The order of the low levels of LiHe₂H⁶⁺ (line with spacings R, 2R and R, R = 1.25 bohr)

Two electrons move in the continuum around fixed nuclei: Li, He(1), He(2) and H lie on a line in that order, with spacings R, 2R and R, where R = 1.25. In atomic units Ĥ = h₁ + h₂ + 1/r₁₂, with h = −∇²/2 − 3/r_Li − 2/r_He(1) − 2/r_He(2) − 1/r_H. Energies omit the nuclear repulsion, 2/1.25 + 6/1.25 + 4/2.5 + 2/3.75 + 6/3.75 + 3/5 ≈ 10.733. The point group is C∞v, of whose rotations about the z axis only multiples of 45° are used to sort the states. Levels are numbered 1¹Σ⁺, 2¹Σ⁺, … in each sector. How much of their order can be proved?

Bounds are rounded outwards (lower ones down, upper ones up). Gaps come from the printed numbers.

The states of h below −1.78 are counted by the eigenvalues above 1 of its Birman–Schwinger kernel. Expanding that in 1540 Sturmians, with a bound on the rest, shows that eigenvalue number 19 is at most 0.982, so there are only 18: 8×σ + 4×π + δ. Gaussian orbitals |i⟩ approximate those, and 4×σ + 2×π more allow for correlation. Bounds on their residuals prove h ≥ Σ eᵢ|i⟩⟨i| − 1.78(1 − P), where P projects on all 26. These are the main ones used below, with their radius about the centre of charge, their mean inverse distance from each kind of centre (which shows where they sit) and their e:

orbital | √⟨r²⟩ | ⟨1/r_Li⟩ | ⟨1/r_He(1)⟩ | ⟨1/r_He(2)⟩ | ⟨1/r_H⟩ | e
1σ | 1.84 | 2.82 | 0.96 | 0.28 | 0.21 | −6.943
2σ | 1.17 | 1.09 | 2.06 | 0.40 | 0.26 | −5.056
3σ | 2.06 | 0.28 | 0.42 | 2.01 | 0.82 | −4.396
1π | 1.89 | 0.82 | 0.80 | 0.32 | 0.23 | −3.244
4σ | 2.1 | 0.49 | 0.69 | 0.63 | 0.59 | −2.948

Without repulsion a configuration has its bare energy, the sum of its e. A state with an electron outside P is only known to lie above −6.943 − 1.78 = −8.723, a ceiling on every bound from these orbitals. Bazley's projection restores part of the repulsion: by Cauchy–Schwarz, 1/r₁₂ is at least the operator that is (Q r₁₂ Q)⁻¹ on a set Q of configurations and 0 elsewhere, so that replacement lowers every level. Here Q holds all 676 products, and the true Ĥ in the same space gives upper bounds (17 s). Each gap is relative to the level's distance below the one-electron ion at −6.939.

level | leading configuration (uncertified) | its bare energy | lower | upper | gap
1¹Σ⁺ | (1σ)² 92% | −6.943 − 6.943 = −13.886 | −12.444 | −12.318 | 2.3%
1³Σ⁺ | 1σ 2σ 93% | −6.943 − 5.056 = −11.999 | −11.269 | −11.248 | 0.49%
2¹Σ⁺ | 1σ 3σ 86% | −6.943 − 4.396 = −11.339 | −11.101 | −11.079 | 0.53%
2³Σ⁺ | 1σ 3σ 93% | −6.943 − 4.396 = −11.339 | −11.044 | −11.034 | 0.24%
3¹Σ⁺ | 1σ 2σ 77% | −6.943 − 5.056 = −11.999 | −10.917 | −10.811 | 2.7%
1³Π | 1σ 1π 92% | −6.943 − 3.244 = −10.187 | −9.513 | −9.493 | 0.78%
3³Σ⁺ | 1σ 4σ 86% | −6.943 − 2.948 = −9.891 | −9.493 | −9.481 | 0.47%
4¹Σ⁺ | 1σ 4σ 81% | −6.943 − 2.948 = −9.891 | −9.471 | −9.450 | 0.84%
1¹Π | 1σ 1π 84% | −6.943 − 3.244 = −10.187 | −9.460 | −9.428 | 1.3%

The same calculation puts every other level at −9.150 or above, so exactly 4·1 + 1·2 + 3·3 + 1·6 = 21 states lie lower, counting each level's spin and spatial degeneracy. The proved order is 1¹Σ⁺ < 1³Σ⁺ < 2¹Σ⁺ < 2³Σ⁺ < 3¹Σ⁺ < {1³Π, 3³Σ⁺} < {4¹Σ⁺, 1¹Π}, with overlapping enclosures in braces. Repulsion puts 2³Σ⁺ below 3¹Σ⁺, although 1σ 3σ starts 0.660 above 1σ 2σ.

Separate Temple–Lehmann bounds with correlated Gaussians narrow 1¹Σ⁺ to [−12.3277498, −12.3277060], 1³Σ⁺ to [−11.25110, −11.24976], 2¹Σ⁺ to [−11.08114, −11.08083], 3¹Σ⁺ to [−10.82342, −10.82308] and 1³Π to [−9.49835, −9.49573]. That sharpens the order to 1¹Σ⁺ < 1³Σ⁺ < 2¹Σ⁺ < 2³Σ⁺ < 3¹Σ⁺ < 1³Π < 3³Σ⁺ < {4¹Σ⁺, 1¹Π}.

Where one configuration makes up at least half of both a triplet and a singlet of the same symmetry, the best of these enclosures test Hund's rule. The means are those of the pure configuration in each spin:

configuration | levels | ⟨r₁₂⟩ | ⟨1/r₁₂⟩ | singlet − triplet | lower level
1σ 2σ | 1³Σ⁺, 3¹Σ⁺ | 1.47, 1.23 | 0.775, 1.16 | [0.42634, 0.42802] | triplet
1σ 3σ | 2³Σ⁺, 2¹Σ⁺ | 3.68, 3.68 | 0.287, 0.293 | [−0.04714, −0.03683] | singlet
1σ 1π | 1³Π, 1¹Π | 1.59, 1.48 | 0.745, 0.879 | [0.03573, 0.07035] | triplet
1σ 4σ | 3³Σ⁺, 4¹Σ⁺ | 2.81, 2.78 | 0.468, 0.529 | [0.010, 0.043] | triplet